Moment hierarchy for the spin-1/2 Heisenberg model on a bond-depleted simple cubic lattice, J = (1, 1, 1)

Spins 1/2 sit on an infinite simple cubic lattice with 5/12 of its bonds removed. Its 3D cell has four sites (A1, A2, B1, B2), and B1(1,1,0) is B1 shifted by (1,1,0) cells. Each cell's seven bonds form three symmetry classes:
class 1, J₁ = 1: A1–B1, A1–B1(1,1,0), A2–B2, A2–B2(−1,1,0) (making chains)
class 2, J₂ = 1: A1–B2(0,1,0), A2–B1 (making dimers)
class 3, J₃ = 1: A1–A2(0,0,−1) (making dimers)
H = Σ J Sᵢ·Sⱼ counts each bond once, with ħ = 1. Bound the ground-state energy per site, e.

Bounds and proved ranges are rounded outwards (lower ends down, upper ends up), and a tiny safety margin can shift even round values. Gaps and percentages come from the printed numbers.

Let c₁, c₂, c₃ be the means of ⟨S·S⟩ over each class. Then e = c₁ + 0.5 c₂ + 0.25 c₃. Squares give a first bound. Their four-spin terms cancel by S×S = iS, and an unbonded pair is given its extreme S·S.
Let S be A1's spin, and L₁ the sum over B1, B1(1,1,0), L₂ the spin of B2(0,1,0) and L₃ the spin of A2(0,0,−1). For U = −2.67 S − 0.5 L₁ − 0.5 L₂ − 0.22 L₃ + iS×(L₁ + L₂ + 0.44 L₃) and V = 1.33 + S·(L₁ + L₂ + 0.44 L₃),
  0 ≤ U†·U + V² = 7.115575 + 8.67 S·L₁ + 8.67 S·L₂ + 4.3076 S·L₃ + L₁² + 2L₁·L₂ + 0.88 L₁·L₃ + L₂² + 0.88 L₂·L₃ + 0.1936 L₃².
On average S·L₁ = 2c₁, S·L₂ = c₂, S·L₃ = c₃, L₁² ≤ 2, L₁·L₂ ≤ 0.5, L₁·L₃ ≤ 0.5, L₂² = 0.75, L₂·L₃ ≤ 0.25 and L₃² = 0.75, so 17.34 c₁ + 8.67 c₂ + 4.3076 c₃ ≥ −11.670775.
Multiplying by 0.05767 gives e ≥ −0.67306 + R, with the remainder R = 0.000003 c₁ + 0.000002 c₂ + 0.00159 c₃ (rounded away from zero). Since c₁ ≥ −3/4, c₂ ≥ −3/4 and c₃ ≥ −3/4, R ≥ −0.0012. So e ≥ −0.6743.

Any state bounds e from above. These repeat a unit along the given cell vectors, perhaps with commuting or disjoint gates on top, so that interval arithmetic can evaluate them on the infinite lattice.
optimized unit | repeated by | e ≤
eight unentangled spins | (1,1,2) (1,0,0) (0,1,0) | −0.4375 + 10⁻⁶
eight spins with 14 commuting gates exp(−iθSᶻSᶻ), one a bond, in local axes | (1,1,2) (1,0,0) (0,1,0) | −0.5764
one 16-site cluster | (1,1,2) (1,1,0) (1,−1,0) | −0.5370
one 16-site cluster joined by four 4-site gates | (1,1,2) (1,1,0) (1,−1,0) | −0.5883

The matrix ⟨P†Q⟩ over any list of operators is positive semidefinite in every state. A ground state averaged over symmetries keeps its energy, so entries can be equated under translations and 8 point operations, and many vanish or coincide by spin symmetries and time reversal. Optimizing over the remaining entries, or moments, is a semidefinite program, whose dual certificate is verified in interval arithmetic. Lists are centred on A1 and B1, with 1 included, and reach is the sum of an operator's sites' distances from the centre, in bonds. For example, with A1, B1, B2(0,1,0) as sites 0 to 2, the matrix's real part, summed over components, includes
P \ Q | S₀ | S₁ | S₂ | iS₀×S₁ | iS₀×S₂
S₀ | 3/4 | c₁ | c₂ | −c₁ | −c₂
S₁ | c₁ | 3/4 | ⟨S₁·S₂⟩ | c₁ | 0
S₂ | c₂ | ⟨S₁·S₂⟩ | 3/4 | 0 | c₂
iS₀×S₁ | −c₁ | c₁ | 0 | 3/8 − (1/2)c₁ | (1/2)⟨S₁·S₂⟩
iS₀×S₂ | −c₂ | 0 | c₂ | (1/2)⟨S₁·S₂⟩ | 3/8 − (1/2)c₂

rung | operators added (how many at each centre) | moments | e ≥ | relative gap to −0.5883 | uncertified c₁, c₂, c₃ | seconds
1 | Sᵢ to reach 1 (5+4) | 9 | −1.3126 | 123% | −0.75, −0.75, −0.75 | <0.1
2 | Sᵢ to reach 3 (38+34) | 122 | −1.3126 | 123% | −0.75, −0.75, −0.75 | <0.1
3 | Sᵢ·Sⱼ on bonds to reach 3 (13+12) | 157 | −0.8832 | 50% | −0.52, −0.52, −0.43 | <0.1
4 | Sᵢ×Sⱼ on bonds to reach 5 (37+33) | 489 | −0.6396 | 8.7% | −0.37, −0.37, −0.31 | 0.2
5 | rank-2 SᵢSⱼ on bonds to reach 3 (13+12) | 489 | −0.6396 | 8.7% | −0.37, −0.37, −0.31 | 0.2
6 | products of spins two steps apart to reach 2 (45+36) | 981 | −0.6273 | 6.6% | −0.37, −0.37, −0.28 | 0.8
7 | three-spin products to reach 3 (60+48) | 1358 | −0.6209 | 5.5% | −0.37, −0.37, −0.29 | 3
8 | Sᵢ to reach 4 (89+81); Sᵢ×Sⱼ on bonds to reach 7 (97+87); three-spin products to reach 5 (84+84) | 4262 | −0.6150 | 4.5% | −0.36, −0.36, −0.29 | 36
Rank 2 is the symmetric traceless part of the tensor product, and pairs two steps apart get all three products. Three-spin products live on connected triples, as Sᵢ(Sⱼ·Sₖ) and Sᵢ·(Sⱼ×Sₖ). The levels of a two-arm star require 2c₁ ≥ −1, but rungs 1, 2 and 3 have −1.50, −1.50 and −1.04. Rung 4 has −0.74. Here and below, a list inherits the bound of any list that it contains, where that is higher than its own solve gave.

Starting from rung 7's −0.6209, each group of operators is either dropped or extended by one shell, and the extensions' gains were used to choose rung 8:
operators | e ≥ if dropped | next reach (how many) | moments | e ≥ if extended
Sᵢ | −0.6300 | 4 (89+81) | 2140 | −0.6187
Sᵢ·Sⱼ on bonds | −0.6209 | 5 (37+33) | 1623 | −0.6209
Sᵢ×Sⱼ on bonds | −0.6336 | 7 (97+87) | 2435 | −0.6161
rank-2 SᵢSⱼ on bonds | −0.6210 | 5 (37+33) | 1623 | −0.6209
products of spins two steps apart | −0.6230 | 4 (135+126) | 2913 | −0.6182
three-spin products | −0.6273 | 5 (84+84) | 2343 | −0.6189
Dropping Sᵢ×Sⱼ on bonds costs most, 0.0127 or 39% of that rung's gap. Of the extensions that were run, that of Sᵢ×Sⱼ on bonds gains most, 0.0048 or 15% of that rung's gap. Adding Sᵢ·Sⱼ on bonds gained 0.4294 at first, but none of that is lost by dropping them now.

Rung 8 raises the −0.6743 worked out above to −0.6150, with a separate certificate that isn't printed. So −0.6150 ≤ e ≤ −0.5883, which is 0.1508 to 0.1775 below the unentangled state's −0.4375. Quantum Monte Carlo on 1024 sites at temperature 1/40 gives an uncertified −0.5928 ± 0.0001, 83% of the way from the lower bound to the upper. Minimizing and maximizing a mean under rung 7 and e ≤ −0.5883 bounds it too.
symmetry-averaged mean | rung 8, uncertified | best trial state | proved range
c₁ | −0.362 | −0.343 | −0.438 to −0.252
c₂ | −0.362 | −0.344 | −0.537 to −0.182
c₃ | −0.290 | −0.295 | −0.476 to −0.059
S·S on A1–A2 (2 steps) | 0.183 | not run | 0.056 to 0.238
S·S on A1–B2(0,0,−1) (2 steps) | 0.186 | not run | −0.007 to 0.242
S·S on A1–B1(1,0,0) (3 steps) | −0.175 | not run | −0.318 to 0.080
S·S on A1–B2 (3 steps) | −0.175 | not run | not run
S·S on A1–A1(1,0,0) (4 steps) | 0.160 | not run | not run

At other values of J₂, rung 7 and a state with commuting gates, its repeating unit and angles chosen afresh for each row, give these bounds, beside the rung's uncertified means:
J₂ | e ≥ | e ≤ | relative gap | c₁ | c₂ | c₃ | S·S on A1–A2
0.25 | −0.5201 | −0.4780 | 8.8% | −0.42 | −0.16 | −0.30 | 0.13
0.5 | −0.5453 | −0.5050 | 8.0% | −0.41 | −0.24 | −0.30 | 0.16
0.75 | −0.5791 | −0.5377 | 7.7% | −0.39 | −0.30 | −0.30 | 0.18
1.25 | −0.6704 | −0.6216 | 7.9% | −0.34 | −0.42 | −0.27 | 0.19
1.5 | −0.7269 | −0.6733 | 8.0% | −0.31 | −0.48 | −0.25 | 0.18
2 | −0.8580 | −0.7967 | 7.7% | −0.24 | −0.57 | −0.20 | 0.16